Bounds from concavity in the Hubbard model on the tetramerized chain at n = 1

Spin-½ electrons move on an infinite one-dimensional lattice with sites A, B, C and D in each cell. Each cell's bonds, with the far end's cell offset in brackets, are of three types:
  α (in tetramers): A–B, C–D, with t = 1
  β (in tetramers): B–C, with t = 1
  γ (between tetramers): D–A(1), with t = 0.3
Each site has two bonds.

  H = −Σ_bonds t T_ij + Σ_sites (U/2) q_i²,

with T_ij = Σ_σ (c†_iσ c_jσ + h.c.) and q_i = n_i − 1. Here U = 4. There is n = 1 electron per site, and e is the ground-state energy per site. What do energy bounds at other values of U prove about w = ⟨∂H/∂U⟩ per site, in any ground state at U = 4?

Bounds on e and w are rounded outwards (lower ones down, upper ones up). Gaps come from the printed numbers.

Here w = 0.25⟨q_i² on A and D⟩ + 0.25⟨q_i² on B and C⟩, averaged over equivalent terms. The ground state at U = 4 is a trial state at any other U, so e(U) ≤ e(4) + (U − 4)w. A lower bound at a larger U therefore limits w from below, and one at a smaller U from above.

Lower bounds come from Anderson's argument. In a symmetry-averaged state equivalent terms have equal means, so one cell of H has the same mean as any cluster operator h with the same total coefficient for each type of term. That mean is at least the lowest level of h over all particle numbers. The equivalent sites are A ~ D and B ~ C. The coefficients are optimized on the sites B0 C0 D0 A1, and then on A0 B0 C0 D0 A1 B1 C1 D1, there with T_ij and S_i·S_j allowed on further pairs (S_i the spin at i), in 5 s a point. Sites are named by position, so B1 is site B of cell 1. Upper bounds are from matrix-product states of bond dimension up to 56. The gap between the two is given relative to the energy that the upper bound gains over uncorrelated sites, filled at random so as to minimize just the on-site terms. These have energy 0.

At U = 4, with sites numbered from 1 as listed, the coefficients on four sites round to
  h = −2 T_23 − T_12 − 0.3 T_34 + 4.06 q_3² − 0.06 q_4² + 0.31 q_1² + 3.69 q_2².
With 0, 1, 2, … electrons the lowest levels are about 8.00, 2.03, −1.74, −2.094, −2.098, −2.094, −1.74, 2.03, 8.00. The proved minimum gives e ≥ −2.0983/4 ≥ −0.5246.

At U = 8, the coefficients on four sites round to
  h = −2 T_23 − T_12 − 0.3 T_34 + 8.02 q_3² − 0.02 q_4² + 0.21 q_1² + 7.79 q_2².
The levels are about 16.00, 6.04, −0.91, −1.168, −1.170, −1.168, −0.91, 6.04, 16.00. The proved minimum gives e ≥ −1.1696/4 = −0.2924.

The table's other lower bounds, including all those on 8 sites, come from separate certificates that are not shown. Unless stated otherwise, what follows uses the better lower bound in each row.
U | lower bound, 4 sites | lower bound, 8 sites | upper bound | gap
0 | −1.1927 | −1.1378 | – | –
1 | −0.9645 | −0.9116 | – | –
2 | −0.7792 | −0.7323 | −0.7292 | 0.43%
3 | −0.6345 | −0.5962 | – | –
4 | −0.5246 | −0.4951 | −0.4943 | 0.16%
6 | −0.3790 | −0.3623 | – | –
8 | −0.2924 | −0.2824 | −0.2822 | 0.071%
12 | −0.1986 | −0.1941 | – | –
16 | −0.1498 | −0.1472 | – | –

The chords from U = 4 are:
  to 0: w ≤ (−0.4943 + 1.1378)/4 ≤ 0.161
  to 1: w ≤ (−0.4943 + 0.9116)/3 ≤ 0.140
  to 2: w ≤ (−0.4943 + 0.7323)/2 ≤ 0.119
  to 3: w ≤ (−0.4943 + 0.5962) ≤ 0.102
  to 6: w ≥ (−0.3623 + 0.4943)/2 ≥ 0.066
  to 8: w ≥ (−0.2824 + 0.4943)/4 ≥ 0.052
  to 12: w ≥ (−0.1941 + 0.4943)/8 ≥ 0.037
  to 16: w ≥ (−0.1472 + 0.4943)/12 ≥ 0.028
So 0.066 ≤ w ≤ 0.102, from U = 6 and 3. The trial state has 0.086 (uncertified). With four sites the range is 0.057 to 0.141.

At U = 2 the best chords go to 3 and 1: w ≥ (−0.5962 + 0.7292) ≥ 0.133 and w ≤ (−0.7292 + 0.9116) ≤ 0.183, against 0.155 in the trial state.
At U = 8 the best chords go to 12 and 6: w ≥ (−0.1941 + 0.2822)/4 ≥ 0.022 and w ≤ (−0.2822 + 0.3623)/2 ≤ 0.041, against 0.032 in the trial state.
Thus w falls by at least 0.092 from U = 2 to 8. Concavity also fills in the table: e(5) is at least the average of −0.4951 and −0.3623, so at least −0.4287, and at most −0.4943 + 1 × (0.102) ≤ −0.3923.